Be³⁺ in an anisotropic trap, m = 2, odd in z: finding a lower bound with a short, complete proof

An electron moves at distance r from a charge 4 fixed at the origin, and at distance ρ from the z axis. A harmonic trap centred on the origin has frequency 0.6 along z and 0.2 across. E is the lowest level with angular momentum 2 about the z axis that is odd in z. In atomic units
  H = −∇²/2 + V, with V = −4/r + ρ²/50 + 9z²/50.
A large variational calculation gives a computed E, which guides the searches but is not used in the proofs. The task is to prove a lower bound without a basis set, and to find an upper bound.

The configurations are 0 ≤ ρ ≤ r, and V = −4/r + 9r²/50 − 4ρ²/25. The lowest state is unique and has no nodes beyond those that its symmetry forces, so it is χ times a function of r and ρ, where χ = (x + iy)²z. As ∇²χ = 0, ∇²(χf) = χΔf, where Δf = ∇²f + 2∇χ·∇f/χ. Then
  |∇r|² = 1, |∇ρ|² = 1, ∇r·∇ρ = ρ/r, Δr = 8/r, Δρ = 5/ρ.

The local energy of φ = χ exp(−S) is
  W = Hφ/φ = V + ΔS/2 − |∇S|²/2.
For any state ψ of this form, integration by parts gives ⟨ψ|H − W|ψ⟩ = ∫|∇ψ − ψ∇φ/φ|²/2 ≥ 0, so E ≥ inf W (Barta's inequality). Here S must be finite inside the region. It may have cusps, but no kink across a surface, which would add a delta function to W. To be checked by hand, the proof must be short, so allow at most 15 terms in the numerator of W minus a constant, as one fraction in r and ρ. Limits are for ε → 0⁺. Proved bounds are rounded outwards.

A beam search adds simple terms to S one at a time, within that limit, with constants sized from the variational calculation. At each step it keeps up to three forms of S, judged by their gap to the computed E and the length of the numerator, and in all it tries about 70. The steps below retrace the start of the winning form, and show in hindsight that all but the last fall short of the final bound. Each new term is compared with others that are picked afterwards, from those that do clearly worse, or from the best few of those that are too long for the search.

Start with S = αr, for which
  W = 4(α − 1)/r − α²/2 + 9r²/50 − 4ρ²/25.
A search over simple configurations finds one that bounds inf W from above.
  At r = 3, ρ = 3 (perpendicular to the axis), W is W₁ = −α²/2 + 4α/3 − 173/150.
So inf W ≤ W₁ = −119/450 − (3α − 4)²/18. Whatever the coefficients, that is at most −0.26.

Some candidates for a term βf, with all the coefficients optimized (computed):
  f | terms in the numerator | best β | inf W
  ln(5 + ρ) | 12 | no gain (meaning under about 1% of what is left to gain)
  r² − ρ² | 6 | 0.12 | 0.10
  ρ³/r | 9 | −0.085 | 0.02
  ρ² | 5 | −0.10 | −0.07
  rρ²/(5 + r²) | 23 | −0.50 | 0.04
  ρ | 6 | no gain
  ρ⁴/r³ | 9 | −0.20 | 0.03
The winning form has f = r² − ρ², for which Δf = 6, so that S = αr + β(r² − ρ²).
The winning form has two more terms, ρ and r², which raise inf W to about 0.186 (computed). But no short proof is found beyond this step, so stop here.
This step's optimum has α ≈ 1.33 and β ≈ 0.121. To leave room to round the coefficients, aim for E ≥ 0.08. The best bound proved along the way is E ≥ 0.183, with S = 73r/80 + 4(r² − ρ²)/25 + 7ρ/50 + 21r²/400, but its proof is not short enough to check by hand.

Round the coefficients to fractions one at a time, optimizing the rest again. Repeat with larger denominators, and keep the shortest proof found. With S = 259r/200 + 3(r² − ρ²)/25,
  ∂S/∂r = 259/200 + 6r/25
  ∂S/∂ρ = −6ρ/25
  ΔS = 259/(25r) + 18/25
Multiply W − 0.08 by D = 80000r, which is positive, one part at a time:
  D(V − 0.08) = −320000 − 6400r + 14400r³ − 12800rρ²
  DΔS/2 = 414400 + 28800r
  D|∇S|²/2 = r(259 + 48r)² − 96ρ²(259 + 48r) + 2304rρ²
    = 67081r + 24864r² − 24864ρ² + 2304r³ − 2304rρ²
  N = D(W − 0.08) = 94400 − 44681r − 24864r² + 24864ρ² + 12096r³ − 10496rρ²
Put ρ = rv, with r ≥ 0 and 0 ≤ v ≤ 1. Then
  N = 94400 − 44681r − 24864r² + 12096r³ + 24864r²v² − 10496r³v²
    Its terms come closest to cancelling near r = 3.1, v² = 1, so try simple squares, including some that are small there, and choose among them by linear programming:
    = 1000(1 − v²)(2 − r)²(23 + 12r) + 2(19 − 6r)²(36 + 2709v² + 434rv²)/21 + 2(1 − v²)(569 + 50r) + 170/7 + 5r/7 + 88r²/7 + 96r³ + 8rv²/3 + 16r³v²
In the final forms, every term is a product of squares and of factors that are nonnegative in the allowed ranges, so W ≥ 0.08 everywhere, and E ≥ 0.08.

For an upper bound, try ψ = χP exp(−S), with S = αr and P a polynomial. With the parameters optimized (computed), a constant polynomial gives 0.316. Add up to three more terms, one at a time, for as long as each closes at least 5% of the gap to the computed E and leaves the working short.
For the first of them, eight candidates are tried. The best, and a few of those that do clearly worse, would give:
  r: 0.288
  r²: 0.284
  rρ²: 0.246
  r⁴: 0.287
Keep rρ².
The other seven are tried for the next term, and are listed in the same way:
  r² − ρ²: 0.232
  ρ⁴: 0.246
  r⁴: 0.245
Keep r² − ρ².
The other six are tried for the next term, and are listed in the same way:
  r⁴: 0.222
  ρ⁴: 0.224
  r: 0.225
Keep r⁴.

Take S = 7r/3 and P = 17 + 11rρ² + 12(r² − ρ²) − r⁴. By the variational principle E ≤ ⟨WP² + |∇P|²/2⟩/⟨P²⟩, where ⟨X⟩ is the mean of X with weight |χ|² exp(−2S). Here
  W = V + ΔS/2 − |∇S|²/2 = 16/(3r) − 49/18 + 9r²/50 − 4ρ²/25
  P² = 289 + 408r² − 408ρ² + 374rρ² + 110r⁴ − 288r²ρ² + 144ρ⁴ + 264r³ρ² − 264rρ⁴ − 24r⁶ + 24r⁴ρ² + 121r²ρ⁴ − 22r⁵ρ² + r⁸
  |∇P|²/2 = 288r² − 288ρ² + 264rρ² − 264ρ⁴/r − 96r⁴ + 338r²ρ² + 605ρ⁴/2 − 132r³ρ² + 8r⁶
Averaged over directions with weight |χ|², ρ² → 2r²/3, ρ⁴ → 16r⁴/33 and ρ⁶ → 160r⁶/429. The radial integral has the weight r⁸, with r from 0 to ∞. Every integrand is then a polynomial times an exponential, and ∫rⁿ exp(−kr) = n!/kⁿ⁺¹.
With the exact means, ⟨P²⟩ ≈ 9369 and ⟨WP² + |∇P|²/2⟩ ≈ 2084, which proves E ≤ 0.223.

Together, 0.08 ≤ E ≤ 0.223, a window of 0.143.